Weighted clusters for a compass-type model on the diamond lattice, K = −1

Spins 1/2 with Pauli matrices σ = (X, Y, Z) sit on the infinite diamond lattice. Its 3D cell has two sites (A1, A2), and A2(0,0,−1) is A2 shifted by (0,0,−1) cells. Each cell's four bonds are equivalent, with K = −1: x-bonds A1–A2, A1–A2(0,0,−1); y-bonds A1–A2(1,0,0), A1–A2(0,1,0).
H = Σ K σᵞᵢσᵞⱼ counts each bond once. Here γ is the bond's own axis. Bound the ground-state energy per site, e.

Bounds are rounded outwards (lower ones down, upper ones up). Gaps and percentages come from the printed numbers.

Let k be the mean of ⟨σᵞσᵞ⟩ over the bonds. Then e = −2k. A symmetry that permutes the bonds' axes permutes X, Y and Z with them, by a rotation that includes time reversal if the permutation is odd. A site's half of its bonds splits by axis into anticommuting sums, with norms (1, 1) at A1. Their squares add, so e ≥ −√(1² + 1²) ≥ −1.4143.

Any state bounds e from above. These repeat a unit along the given cell vectors, perhaps with commuting or disjoint gates on top, so that interval arithmetic can evaluate them on the infinite lattice.
optimized unit | repeated by | e ≤
two unentangled spins | (1,0,0) (0,1,0) (0,0,1) | −1 + 10⁻⁶
two spins with 4 commuting gates exp(−iθSᶻSᶻ), one a bond, in local axes | (1,0,0) (0,1,0) (0,0,1) | −1.1211
one 16-site cluster | (2,−1,0) (1,0,2) (0,2,0) | −1.0716
one 16-site cluster joined by four 4-site gates | (2,−1,1) (1,1,0) (0,2,2) | −1.1306

For Anderson's cluster bound, spread one cell's total coupling, −4 for k, over the matching terms in a cluster, to make an operator W. Averaged over its symmetry copies, ⟨W⟩ = 2e in the ground state, so e ≥ λ/2 for its lowest eigenvalue λ. The weights can be tuned, and other terms added with weights that cancel over equivalent places, since neither changes that average. These are six of 37 clusters tried with tuned weights, each the best trade-off of bound and simplicity in its size range, except IV, picked as a weaker contrast:
I, A1 with three of its four neighbours: A1, A2(0,0,−1), A2(1,0,0), A2(0,1,0)
II, A1 with its four neighbours and two further sites: A1, A2(0,0,−1), A2, A2(1,0,0), A2(0,1,0), A1(−1,0,−1), A1(0,−1,−1)
III, a hexagon with three of its twelve neighbours: A1, A2, A1(−1,0,0), A2(−1,1,0), A1(−1,1,0), A2(0,1,0), A1(−1,1,1), A1(0,0,1), A2(−1,0,−1)
IV, A1 with its four neighbours and four further sites: A1, A2, A2(1,0,0), A2(0,1,0), A2(0,0,−1), A1(0,0,1), A1(0,0,−1), A1(1,−1,0), A1(−1,1,0)
V, A1 with its four neighbours and six further sites: A1, A2(0,0,−1), A2, A2(1,0,0), A2(0,1,0), A1(−1,0,−1), A1(0,−1,−1), A1(−1,0,0), A1(0,−1,0), A1(1,0,0), A1(0,1,0)
VI, A1 with its four neighbours and eight further sites: A1, A2, A2(1,0,0), A2(0,1,0), A2(0,0,−1), A1(1,0,0), A1(−1,0,0), A1(0,1,0), A1(0,−1,0), A1(1,0,1), A1(−1,0,−1), A1(0,1,1), A1(0,−1,−1)

The table has certified lower bounds on e, with the number of free weights in brackets. The gap is from a row's best bound to the best trial state's energy, relative to that energy's magnitude, 1.1306.
cluster | sites | bonds | equal weights | tuned weights | added pair terms | added four-site terms | gap | seconds
I | 4 | 3 | −1.4908 | −1.4143 (1) | −1.4143 (4) | none free | 25% | 0.1
II | 7 | 6 | −1.4593 | −1.3334 (3) | −1.2613 (22) | −1.2613 (137) | 12% | 0.6
III | 9 | 9 | −1.3826 | −1.2896 (4) | −1.2635 (42) | not run | 12% | 2
IV | 9 | 8 | −1.7072 | −1.4143 (1) | −1.2613 (6) | −1.2613 (12) | 12% | 0.4
V | 11 | 10 | −1.4301 | −1.2621 (5) | −1.2370 (67) | not run | 9.4% | 17
VI | 13 | 12 | −1.4773 | −1.2621 (1) | −1.2188 (13) | not run | 7.8% | 8
On VI, tuned weights close 62% of the gap from −1.4773 and added pair terms 12%.

Number the sites of V from 1 to 11. Each row's terms share its weight evenly.
for | terms | equal weight | mean in a ground state of that W | tuned weight
k | 1–2 | −0.4 | 0.320 | −0.74
k | 1–3 | −0.4 | 0.320 | −0.74
k | 1–4, 1–5 | −0.8 | 0.618 | −1.49
k | 2–6, 2–7 | −0.8 | 0.942 | −0.26
k | 3–8, 3–9 | −0.8 | 0.942 | −0.26
k | 4–10, 5–11 | −0.8 | 0.754 | −0.51
Equal weights let k be 0.320 on 1–2 but 0.942 on the equivalent 3–8. Tuning gives these two terms the weights −0.74 and −0.13, and both means become 0.631 in a mixture of the tuned W's lowest states. With these rounded weights, interval Cholesky factorization proves W ≥ −2.5242, so e ≥ −1.2621.

That optimum still tells apart operators that the lattice makes equivalent. Added terms equalize the set below, the best of up to four tried, using five of the 62 further free weights.
added terms | mean beforehand | weight
X₂X₃ | 0.663 | −0.3
Y₄Y₅ | 0.663 | 0.23
Y₆Y₇ | 1.000 | 0.11
X₆X₈, X₇X₉ | 0.000 | −0.04
Y₈Y₉ | 1.000 | 0.11
Y₁₀Y₁₁ | −0.546 | −0.11
The six earlier weights are now −0.68, −0.68, −1.15, −0.59, −0.58, −0.32. With this rounding, W ≥ −2.4742, so e ≥ −1.2371, a gain of 0.025. The table's −1.2370 comes from a separate certificate, with all 67 free weights tuned to seven decimals.

The best lower bound is the table's entry for VI with added pair terms, whose certificate isn't printed. So −1.2188 ≤ e ≤ −1.1306, which is 0.1306 to 0.2188 below the unentangled state's −1. Diagonalizing 16 sites with periods (2,−2,0) (1,1,0) (1,0,2) gives an uncertified −1.1655.